The vorticity at which a superconducting disc nucleates in a uniform field

The linearized Ginzburg–Landau operator H = (−i∇ − A)² acts on the continuum disc r < 1, with ∂ψ/∂r = 0 at r = 1. The field is B = 6, plus a line of 0.25 flux quanta at the centre, where ψ vanishes, so A_φ = 0.25/r + 3r. Which angular factor e^(imφ) has the lowest level E, and what is E?

Bounds are rounded outwards (lower ones down, upper ones up). Gaps come from the printed numbers.

The enclosed flux is Φ = 0.25 + 3r² quanta, and sector m has the potential (m − Φ)²/r². Since 0.25 ≤ Φ ≤ 3.25, any m < 0 or m > 4 has a higher potential everywhere than the nearer of those two, and can't be lowest. Put x = r² and write the radial function as r^|m − 0.25| f(x). For f > 0 obeying the boundary conditions, a sector's lowest level lies within the range of Hf/f (Barta). When its numerator and denominator are expanded in x^j(1 − x)^(n − j), with n the larger degree, Hf/f is a weighted mean of the ratios of their coefficients. Numerical solutions suggest separating the sectors at 2.92.

m = 1: Hf = [−8x f″ − 14f′ − (9 − 18x)f]/2, with f′(1) = −(3/8)f(1).
  f = 120 − 127x + 92x² − 40x³ + 13x⁴ − 2x⁵, f′ = −127 + 184x − 120x² + 52x³ − 10x⁴,
  Hf/f = (698 − 745x + 486x² + 40x³ − 377x⁴ + 252x⁵ − 36x⁶)/(240 − 254x + 184x² − 80x³ + 26x⁴ − 4x⁵).
The ratios are 698/240 ≈ 2.908, 3443/1186 ≈ 2.903, 7231/2514 ≈ 2.876, 8494/2916 ≈ 2.913, 5679/1950 ≈ 2.912, 2025/714 ≈ 2.836, 318/112 ≈ 2.839, all below 2.92.

m = 0: Hf = [−8x f″ − 10f′ + (3 + 18x)f]/2, with f′(1) = −(1/8)f(1).
  f = 10 − 3x + x², f′ = −3 + 2x,
  Hf/f = (60 + 135x − 51x² + 18x³)/(20 − 6x + 2x²).
The ratios are 60/20 ≈ 3.00, 315/54 ≈ 5.83, 399/50 ≈ 7.98, 162/16 ≈ 10.13, all above 2.92.

m = 2: Hf = [−8x f″ − 22f′ − (21 − 18x)f]/2, with f′(1) = −(7/8)f(1).
  f = 258 − 315x + 218x² − 100x³ + 34x⁴ − 8x⁵ + x⁶, f′ = −315 + 436x − 300x² + 136x³ − 40x⁴ + 6x⁵,
  Hf/f = (1512 − 1821x + 1152x² − 232x³ − 354x⁴ + 408x⁵ − 165x⁶ + 18x⁷)/(516 − 630x + 436x² − 200x³ + 68x⁴ − 16x⁵ + 2x⁶).
The ratios are 1512/516 ≈ 2.93, 8763/2982 ≈ 2.94, 21978/7492 ≈ 2.93, 31133/10590 ≈ 2.94, 26738/9088 ≈ 2.94, 13911/4734 ≈ 2.94, 4079/1386 ≈ 2.94, 518/176 ≈ 2.94, all above 2.92.

m = 3: Hf = [−8x f″ − 30f′ − (33 − 18x)f]/2, with f′(1) = −(11/8)f(1).
  f = 32 − 42x + 23x² − 5x³, f′ = −42 + 46x − 15x²,
  Hf/f = (204 + 214x − 825x² + 579x³ − 90x⁴)/(64 − 84x + 46x² − 10x³).
The ratios are 204/64 ≈ 3.19, 1030/172 ≈ 5.99, 1041/178 ≈ 5.85, 387/86 ≈ 4.50, 82/16 ≈ 5.13, all above 2.92.

m = 4: Hf = [−8x f″ − 38f′ − (45 − 18x)f]/2, with f′(1) = −(15/8)f(1).
  f = 42 − 60x + 33x² − 7x³, f′ = −60 + 66x − 21x²,
  Hf/f = (390 + 420x − 1431x² + 909x³ − 126x⁴)/(84 − 120x + 66x² − 14x³).
The ratios are 390/84 ≈ 4.64, 1980/216 ≈ 9.17, 2169/210 ≈ 10.33, 867/94 ≈ 9.22, 162/16 ≈ 10.13, all above 2.92.

So the ground state has m = 1. Polynomials fitted to flatten Hf/f about the numerical energies, checked exactly, for it and for m = 2, which lies about 0.0564 higher:
degree | E ≥ | E ≤ | m = 2 level ≥ | ≤ | E's gap/splitting | seconds
3 | 2.65 | 3.07 | 2.60 | 3.24 | 7.4 | 0.009
4 | 2.862 | 2.903 | 2.905 | 2.973 | 0.73 | 0.01
6 | 2.88339 | 2.88365 | 2.93969 | 2.94009 | 0.0046 | 0.02
8 | 2.88352186 | 2.88352262 | 2.9398895 | 2.9398908 | 1.3e-5 | 0.02
11 | 2.883522238950 | 2.883522239003 | 2.939890154187 | 2.939890154261 | 9.4e-10 | 0.04

The candidate sectors' lowest levels are about 6.572 (m = 0), 2.8835 (m = 1), 2.9399 (m = 2), 5.116 (m = 3) and 9.474 (m = 4). The commutator bound H ≥ B would claim 6, which is false here: it omits a boundary term.

The lowest sector as B is scaled, with the flux line fixed:
factor | m | lower | upper
0.3 | 1 | 1.4204 | 1.4205
0.55 | 1 | 1.4079 | 1.4080
0.85 | 1 | 2.1946 | 2.1947
1 | 1 | 2.8835 | 2.8836
1.1 | 2 | 3.0805 | 3.0806
So E is lower at factor 0.55 than at 0.3, although the field is stronger.